12 repelling beads joined by 17 springs into a 3×4 grid

Classical beads a to l move in a plane. Each of the springs ab, ah, bc, bg, cd, cf, de, ef, el, fg, fk, gh, gj, hi, ij, jk, kl has the energy r²/2, and each of the 66 pairs of beads adds −ln r, r being their distance. Springs can cross. Enclose the lowest energy E₀.

Bounds are rounded outwards (lower ones down, upper ones up), the best c down, and energies in other dimensions up. Gaps come from the printed bounds.

For any w > 0, −ln r ≥ m(w) − wr²/2 with m = (1 + ln w)/2, and equality at w = 1/r². Giving each pair a weight w leaves Σ m(w) plus a quadratic form in the positions, with the matrix Ω = L − L(w), where L is the springs' graph Laplacian and L(w) that of the weights. So Ω ⪰ 0 proves E₀ ≥ Σ m(w).

Equal weights. The degrees are 2, 3, 3, 2, 3, 4, 4, 3, 2, 3, 3, 2, and det(λ − L) = λ(λ − 1)(λ − 2)(λ − 3)²(λ − 5)(λ² − 4λ + 2)(λ² − 6λ + 7)(λ² − 10λ + 23). Its lowest nonzero root, 0.5858, must cover the eigenvalue 12w of L(w), so w = 0.04881 (rounded down) and E₀ ≥ −66.66.

Paths. There are 17, 22, 17, 8, 2 pairs at graph distances D = 1, 2, 3, 4, 5. Try w = c/D². By Cauchy–Schwarz a pair's r² is at most D times the sum of r² along a shortest path, so it loads each spring there by c/D, shared equally among such paths. The loads, divided by c, are
fg: 1 + 4/2 + (17/3)/3 + (10/3)/4 + (4/5)/5 = 5.8822
ef gh: 1 + 3/2 + (11/3)/3 + (8/3)/4 + (3/5)/5 = 4.5089
bc jk: 1 + 3/2 + (11/3)/3 + (7/3)/4 + (3/5)/5 = 4.4256
bg cf fk gj: 1 + 3/2 + (10/3)/3 + (11/6)/4 + (1/2)/5 = 4.1694
ab cd ij kl: 1 + 2/2 + (8/3)/3 + (5/3)/4 + (7/10)/5 = 3.4456
ah de el hi: 1 + 2/2 + (5/3)/3 + (7/6)/4 + (1/2)/5 = 2.9472
Loads up to 1 keep Ω ⪰ 0, so c ≈ 0.1700. The unrounded c gives m ≈ −0.3860, −1.0791, −1.4846, −1.7723, −1.9954 and E₀ ≥ −73.71. Testing Ω directly allows c = 0.2992, for −55.06.

Free weights. E is convex in the Gram matrix of the beads, so its minimum in 11 dimensions is easy to find, and its unrounded distances give the best w, here rounded down.
pairs | D | r | w | m
ab cd ij kl | 1 | 1.960 | 0.26 | −0.1735
ah de el hi | 1 | 1.710 | 0.342 | −0.0365
bc jk | 1 | 2.428 | 0.169 | −0.3889
bg cf fk gj | 1 | 1.804 | 0.307 | −0.0905
ef gh | 1 | 2.010 | 0.247 | −0.1992
fg | 1 | 2.462 | 0.164 | −0.4039
ac bd ik jl | 2 | 4.386 | 0.0519 | −0.9792
ag df fl gi | 2 | 2.585 | 0.149 | −0.4519
ai dl | 2 | 3.416 | 0.0856 | −0.7290
bf cg fj gk | 2 | 3.038 | 0.108 | −0.6128
bh ce ek hj | 2 | 2.714 | 0.135 | −0.5012
bj ck | 2 | 3.607 | 0.0768 | −0.7833
eg fh | 2 | 4.473 | 0.0499 | −0.9989
ad il | 3 | 6.342 | 0.0248 | −1.3485
af dg fi gl | 3 | 4.722 | 0.0448 | −1.0528
aj bi cl dk | 3 | 4.020 | 0.0618 | −0.8919
be ch ej hk | 3 | 4.807 | 0.0432 | −1.0710
bk cj | 3 | 4.348 | 0.0528 | −0.9706
eh | 3 | 6.483 | 0.0237 | −1.3711
ae dh ei hl | 4 | 6.636 | 0.0227 | −1.3927
ak bl ci dj | 4 | 5.618 | 0.0316 | −1.2273
al di | 5 | 7.204 | 0.0192 | −1.4764
Ω has the diagonal 0.907, 1.703, 1.703, 0.907, 1.594, 2.322, 2.322, 1.594, 0.907, 1.703, 1.703, 0.907, and exact elimination finds only the positive pivots 0.907, 1.10, 1.13, 0.482, 0.924, 0.964, 0.890, 0.02, 0.421, 0.269, 0.02. So E₀ ≥ −49.490. Weights of 14 digits (0.01 s) give −49.418549, and with the best of 150 descents in 2D,
−49.418549 ≤ E₀ ≤ −49.418548.

Relative to the spring energy, which the virial theorem fixes at 33, the gap is 52% with equal weights, 74% with paths, 17% with the best c and under 0.0001% with free weights. The relaxed optimum spans 2 dimensions (numerically), with Σx² = 70.2, 24.7 along its principal axes. In 1D the best found is −38.950.